Testing second-order perturbation theory for a hindered plane rotor

(a) A plane rotor has H = −d²/dθ² + V with V = −(1/2) cos θ − cos 2θ, on 2π-periodic functions and in units of its rotational constant. E₀ is its lowest energy. Let C be the energy through second order in P = V. First order is too high and the second-order term is negative, which suggests E₀ ≥ C. Prove or refute this.
(b) As in (a), with V = −(1/2) cos θ − 2 cos 2θ.

Bounds are rounded outwards (lower ones down, upper ones up). Gaps and percentages come from the rounded numbers as printed.

(a) The ground state has no node, so work among states even in θ. With c = cos θ ∈ [−1, 1], V = −2c² − c/2 + 1.

Without P = −2c² − c/2 + 1 the state is φ = 1, at energy 0. Averaging over the normalized measure, ⟨cⁿ⁺²⟩/⟨cⁿ⟩ = (n + 1)/(n + 2) and odd moments vanish, so ⟨c²⟩ = 1/2 and ⟨c⁴⟩ = 3/8. Then the first order is ⟨−2c² − c/2 + 1⟩ = −1 + 1 = 0. The correction gφ solves −g″ = 2c² + c/2 − 1, and matching powers gives g = c²/2 + c/2. The second order is
  ⟨gP⟩ = ⟨−c⁴ − 5c³/4 + c²/4 + c/2⟩ = −3/8 + 1/8 = −1/4
so C = −1/4 = −0.25.

Take ψ = 1 + c + c², so that ψ′ = (−2c − 1) sin θ. Averaging over the normalized measure, ⟨cⁿ⁺²⟩/⟨cⁿ⟩ = (n + 1)/(n + 2) and odd moments vanish, so ⟨c²⟩ = 1/2, ⟨c⁴⟩ = 3/8 and ⟨c⁶⟩ = 5/16. Then
  norm = ⟨c⁴ + 2c³ + 3c² + 2c + 1⟩ = 3/8 + 3/2 + 1 = 23/8
  kinetic = ⟨−4c⁴ − 4c³ + 3c² + 4c + 1⟩ = −3/2 + 3/2 + 1 = 1
  potential = ⟨−2c⁶ − 9c⁵/2 − 6c⁴ − 7c³/2 + 3c/2 + 1⟩ = −5/8 − 9/4 + 1 = −15/8
and E₀ ≤ (1 − 15/8)/(23/8) = −7/23 < −0.304. That is less than C, so the claim is false.

A valid lower bound. For real W(θ), integrating ‖ψ′ + Wψ‖² by parts gives H = A†A + U, with A = d/dθ + W and U = V + W′ − W². As A†A ≥ 0, E₀ ≥ inf U, and a number lies under U if the difference can be written with no negative term. With W = (bc + a) sin θ, U = b²c⁴ + 2abc³ + (a² − b² + 2b − 2)c² + (−2ab + a − 1/2)c − a² − b + 1, and inf U is largest near a = 0.536 and b = 0.585. For W = (5c/8 + 1/2) sin θ,
  W′ = 5c²/4 + c/2 − 5/8 and W² = −25c⁴/64 − 5c³/8 + 9c²/64 + 5c/8 + 1/4
  U = 25c⁴/64 + 5c³/8 − 57c²/64 − 5c/8 + 1/8
  U + 19/40 = 25c⁴/64 + 5c³/8 − 57c²/64 − 5c/8 + 3/5 = (c − 4/5)²(c + 1)(25c/64 + 55/64) + (1/20)(1 − c) ≥ 0
so E₀ ≥ −19/40 = −0.475.

So −0.475 ≤ E₀ ≤ −0.304, a gap of 14% of the zero-point energy (1.18). Numerically (uncertified) E₀ ≈ −0.3194. On the same scale the lower bound misses it by 13%, and the upper by 1.3%. C = −0.25 lies above the numerical E₀ by 5.9% of that scale.

(b) With c = cos θ ∈ [−1, 1], V = −4c² − c/2 + 2.

Without P = −4c² − c/2 + 2 the state is φ = 1, at energy 0. Averaging over the normalized measure, ⟨cⁿ⁺²⟩/⟨cⁿ⟩ = (n + 1)/(n + 2) and odd moments vanish, so ⟨c²⟩ = 1/2 and ⟨c⁴⟩ = 3/8. Then the first order is ⟨−4c² − c/2 + 2⟩ = −2 + 2 = 0. The correction gφ solves −g″ = 4c² + c/2 − 2, and matching powers gives g = c² + c/2. The second order is
  ⟨gP⟩ = ⟨−4c⁴ − 5c³/2 + 7c²/4 + c⟩ = −3/2 + 7/8 = −5/8
so C = −5/8 = −0.625.

Take ψ = 1 + 2c + 2c², so that ψ′ = (−4c − 2) sin θ. Averaging over the normalized measure, ⟨cⁿ⁺²⟩/⟨cⁿ⟩ = (n + 1)/(n + 2) and odd moments vanish, so ⟨c²⟩ = 1/2, ⟨c⁴⟩ = 3/8 and ⟨c⁶⟩ = 5/16. Then
  norm = ⟨4c⁴ + 8c³ + 8c² + 4c + 1⟩ = 3/2 + 4 + 1 = 13/2
  kinetic = ⟨−16c⁴ − 16c³ + 12c² + 16c + 4⟩ = −6 + 6 + 4 = 4
  potential = ⟨−16c⁶ − 34c⁵ − 28c⁴ − 4c³ + 10c² + 15c/2 + 2⟩ = −5 − 21/2 + 5 + 2 = −17/2
and E₀ ≤ (4 − 17/2)/(13/2) = −9/13 < −0.692. That is less than C, so the claim is false.

A valid lower bound. With W = (bc + a) sin θ, U = b²c⁴ + 2abc³ + (a² − b² + 2b − 4)c² + (−2ab + a − 1/2)c − a² − b + 2, and inf U is largest near a = 0.556 and b = 1.09. For W = (6c/5 + 2/5) sin θ,
  W′ = 12c²/5 + 2c/5 − 6/5 and W² = −36c⁴/25 − 24c³/25 + 32c²/25 + 24c/25 + 4/25
  U = 36c⁴/25 + 24c³/25 − 72c²/25 − 53c/50 + 16/25
  U + 51/50 = (c − 7/8)²[(36/25)(c + 29/24)² + 1/200] + (1189/25600 − 29c/800) ≥ 0
so E₀ ≥ −51/50 = −1.02.

So −1.020 ≤ E₀ ≤ −0.692, a gap of 19% of the zero-point energy (1.76). Numerically (uncertified) E₀ ≈ −0.7379. On the same scale the lower bound misses it by 16%, and the upper by 2.6%. C = −0.625 lies above the numerical E₀ by 6.4% of that scale.